The lowest level of charges 7 and 5 in a plane at R = 0.16, by local energies

In atomic units and in the 2D continuum, one electron has h = −∇²/2 − 7/r₁ − 5/r₂, with the two centres fixed 0.16 apart. Bound its lowest energy E.

Final and intermediate bounds are rounded outwards (lower ones down, upper ones up), with their coefficients and those of P rounded in the safe direction. Gaps come from the printed bounds.

1. The united atom. Giving the centres 7/12 and 5/12 of the kinetic energy makes h an average of two atoms of charge 12, whose lowest level here has n = 1/2: E ≥ −12²/(1/2) = −288.

2. Separation. Put ξ = (r₁ + r₂)/0.16, η = (r₂ − r₁)/0.16, x = (1 − η)/2 and ψ = (ξ + c)^σ·e^(βη − pξ)P(x), with σ = 1.92/(2p) − 1/2. Then hψ/ψ + 2p²/0.16² = (GP/P − f)/(2r₁r₂), where y = 1/(ξ + c),
f = σ[2pc + σ − 2(p(c² − 1) + c(σ − 1/2))y + (σ − 1)(c² − 1)y²] and GP = x(1 − x)(4(p² − β²)P + 4βP′ − P″) + (1 − 2x)((β − 0.32)P − (1/2)P′).
By Barta's inequality, P > 0 and GP ≥ P·max f prove that h is at least −2p²/R², with R the distance between the centres. P comes from the power series, and a polynomial is nonnegative on [0, 1] if its coefficients' running sums are.
At p = 1.48, σ = 1.92/2.96 − 1/2 ≈ 0.14865, and c = 1 gives f ≤ 0.463 + 0.105y ≤ 0.516 for 0 < y ≤ 1/2.
With β = 0.5, P = 1 − 0.68x + 1.86x² has GP − 0.516P = 0.004 + 0.01008x + 2.820352x² + 11.604864x³ − 14.436576x⁴, with running sums 0.004, 0.01408, 2.834432, 14.439296, 0.00272.
So E ≥ −2·1.48²/0.16² = −171.125.
At p = 1.36, σ = 1.92/2.72 − 1/2 ≈ 0.20588, and c = 1 gives f ≤ 0.603 + 0.122y ≤ 0.664 for 0 < y ≤ 1/2.
With β = 0.5, P = 1 − 0.97x + 1.19x² − 0.18x³ + 0.43x⁴ has GP − 0.664P = 0.001 + 0.02788x − 0.021608x² − 0.000736x³ + 2.490872x⁴ + 0.308224x⁵ − 2.751312x⁶, with running sums 0.001, 0.02888, 0.007272, 0.006536, 2.497408, 2.805632, 0.05432.
So E ≥ −2·1.36²/0.16² = −144.5.
At p = 1.336, σ = 1.92/2.672 − 1/2 ≈ 0.21856, and c = 1.09 gives f ≤ 0.6844 + 0.0243y − 0.0321y² ≤ 0.6890 for 0 < y ≤ 1/2.09.
With β = 0.6, P = 1 − 0.818x + 0.897x² − 0.055x³ + 0.292x⁴ + 0.105x⁵ + 0.086x⁶ has GP − 0.6890P = 0.001946x − 0.001336712x² + 0.01036156x³ − 0.005931968x⁴ + 0.015090648x⁵ + 1.914603792x⁶ − 1.394852096x⁷ − 0.490164224x⁸, with running sums 0, 0.001946, 0.000609288, 0.010970848, 0.00503888, 0.020129528, 1.93473332, 0.539881224, 0.049717.
So E ≥ −2·1.336²/0.16² = −139.445.

3. The reverse inequality. If GP ≤ fP everywhere, ψ is a trial state with energy at most −2p²/0.16². With c = 1.09, p = 1.316 gives f ≥ 0.71102 + 0.02171y − 0.03326y² ≥ 0.7110.
With β = 0.6, P = 1 − 0.862x + 0.79x² − 0.14x³ + 0.187x⁴ + 0.031x⁵ + 0.031x⁶ + 0.007x⁷ has GP − 0.7110P = −0.001854x − 0.004553488x² + 0.005164448x³ − 0.00780132x⁴ + 0.005106648x⁵ − 0.014859144x⁶ − 0.006177x⁷ − 0.253218176x⁸ − 0.038411968x⁹, with running sums 0, −0.001854, −0.006407488, −0.00124304, −0.00904436, −0.003937712, −0.018796856, −0.024973856, −0.278192032, −0.316604.
So E ≤ −2·1.316²/0.16² ≤ −135.301.

Result: −139.445 ≤ E ≤ −135.301. Relative to the trial state's total binding, 135.301, the gaps are 113% (united atom), 26.5% (P of degree 2), 6.8% (P of degree 4) and 3.1% (P of degree 6). Numerical separation gives −137.684 (uncertified), 1.761 above the lower bound and 2.383 below the upper. At p = 1.336, the best functions of ξ and η would have max f ≈ 0.68871 and min GP/P ≈ 0.70771 (uncertified), where the proof has 0.6890 for both.
With the centres' own energy 35/0.16, the total lies between 79.305 and 83.449, at least 177.305 above the separated limit −98.

Second case. One electron has h = −∇²/2 − 7/r₁ − 5/r₂, with the two centres fixed 0.24 apart.

1. The united atom. As in the last case.

2. Separation. Put ξ = (r₁ + r₂)/0.24, η = (r₂ − r₁)/0.24, x = (1 − η)/2 and ψ = (ξ + c)^σ·e^(βη − pξ)P(x), with σ = 2.88/(2p) − 1/2. Then hψ/ψ + 2p²/0.24² = (GP/P − f)/(2r₁r₂), where y = 1/(ξ + c),
f = σ[2pc + σ − 2(p(c² − 1) + c(σ − 1/2))y + (σ − 1)(c² − 1)y²] and GP = x(1 − x)(4(p² − β²)P + 4βP′ − P″) + (1 − 2x)((β − 0.48)P − (1/2)P′).
At p = 2.4, σ = 2.88/4.8 − 1/2 = 0.1, and c = 1 gives f ≤ 0.49 + 0.08y ≤ 0.53 for 0 < y ≤ 1/2.
With β = 0.6, P = 1 − 0.9x + 6.2x² has GP − 0.53P = 0.04 + 0.069x + 13.354x² + 122.112x³ − 133.92x⁴, with running sums 0.04, 0.109, 13.463, 135.575, 1.655.
So E ≥ −2·2.4²/0.24² = −200.
At p = 2.1, σ = 2.88/4.2 − 1/2 ≈ 0.18571, and c = 1 gives f ≤ 0.82 + 0.12y ≤ 0.88 for 0 < y ≤ 1/2.
With β = 1, P = 1 − 0.8x + 2.9x² + 1.7x³ + 4.2x⁴ has GP − 0.88P = 0.04 + 0.188x + 0.486x² + 0.54x³ + 94.352x⁴ − 37.468x⁵ − 57.288x⁶, with running sums 0.04, 0.228, 0.714, 1.254, 95.606, 58.138, 0.85.
So E ≥ −2·2.1²/0.24² = −1225/8 ≥ −153.13.
At p = 1.94, σ = 2.88/3.88 − 1/2 ≈ 0.24227, and c = 1 gives f ≤ 0.999 + 0.125y ≤ 1.062 for 0 < y ≤ 1/2.
With β = 1.1, P = 1 − 0.89x + 1.52x² + 0.6x³ + 1.6x⁴ + 1.55x⁵ has GP − 1.062P = 0.003 + 0.00178x − 0.001456x² + 0.010704x³ + 0.116552x⁴ + 52.2353x⁵ − 36.53272x⁶ − 15.83232x⁷, with running sums 0.003, 0.00478, 0.003324, 0.014028, 0.13058, 52.36588, 15.83316, 0.00084.
So E ≥ −2·1.94²/0.24² = −9409/72 ≥ −130.69.
At p = 1.9, σ = 2.88/3.8 − 1/2 ≈ 0.25789, and c = 1 gives f ≤ 1.047 + 0.125y ≤ 1.110 for 0 < y ≤ 1/2.
With β = 1.2, P = 1 − 0.78x + x² + 0.35x³ + 0.89x⁴ + 0.88x⁵ + 0.88x⁶ has GP − 1.110P = 0.0202x + 0.0018x² + 0.0039x³ − 0.0051x⁴ + 0.0544x⁵ + 34.2068x⁶ − 26.6112x⁷ − 7.6384x⁸, with running sums 0, 0.0202, 0.022, 0.0259, 0.0208, 0.0752, 34.282, 7.6708, 0.0324.
So E ≥ −2·1.9²/0.24² = −9025/72 ≥ −125.35.

3. The reverse inequality. If GP ≤ fP everywhere, ψ is a trial state with energy at most −2p²/0.24². With c = 1, p = 1.83 gives f ≥ 1.1323 + 0.1222y ≥ 1.132.
With β = 2, P = 1 + 0.78x + 0.56x² + 0.46x³ + 0.38x⁴ + 0.28x⁵ + 0.16x⁶ + 0.04x⁷ has GP − 1.132P = −0.002 − 0.00176x − 0.070952x² − 0.050952x³ − 0.09052x⁴ − 0.078208x⁵ − 0.10868x⁶ − 3.638352x⁷ − 2.049072x⁸ + 0.104176x⁹, with running sums −0.002, −0.00376, −0.074712, −0.125664, −0.216184, −0.294392, −0.403072, −4.041424, −6.090496, −5.98632.
So E ≤ −2·1.83²/0.24² = −3721/32 ≤ −116.28.

Result: −125.35 ≤ E ≤ −116.28. Relative to the trial state's total binding, 116.28, the gaps are 148% (united atom), 72.0% (P of degree 2), 31.7% (P of degree 4), 12.4% (P of degree 5) and 7.8% (P of degree 6). Numerical separation gives −121.16 (uncertified). At p = 1.9, the best functions of ξ and η would have max f ≈ 1.1055 and min GP/P ≈ 1.1763 (uncertified), where the proof has 1.110 for both.
With the centres' own energy 35/0.24, the total lies between 20.48 and 29.56, at least 118.48 above the separated limit −98.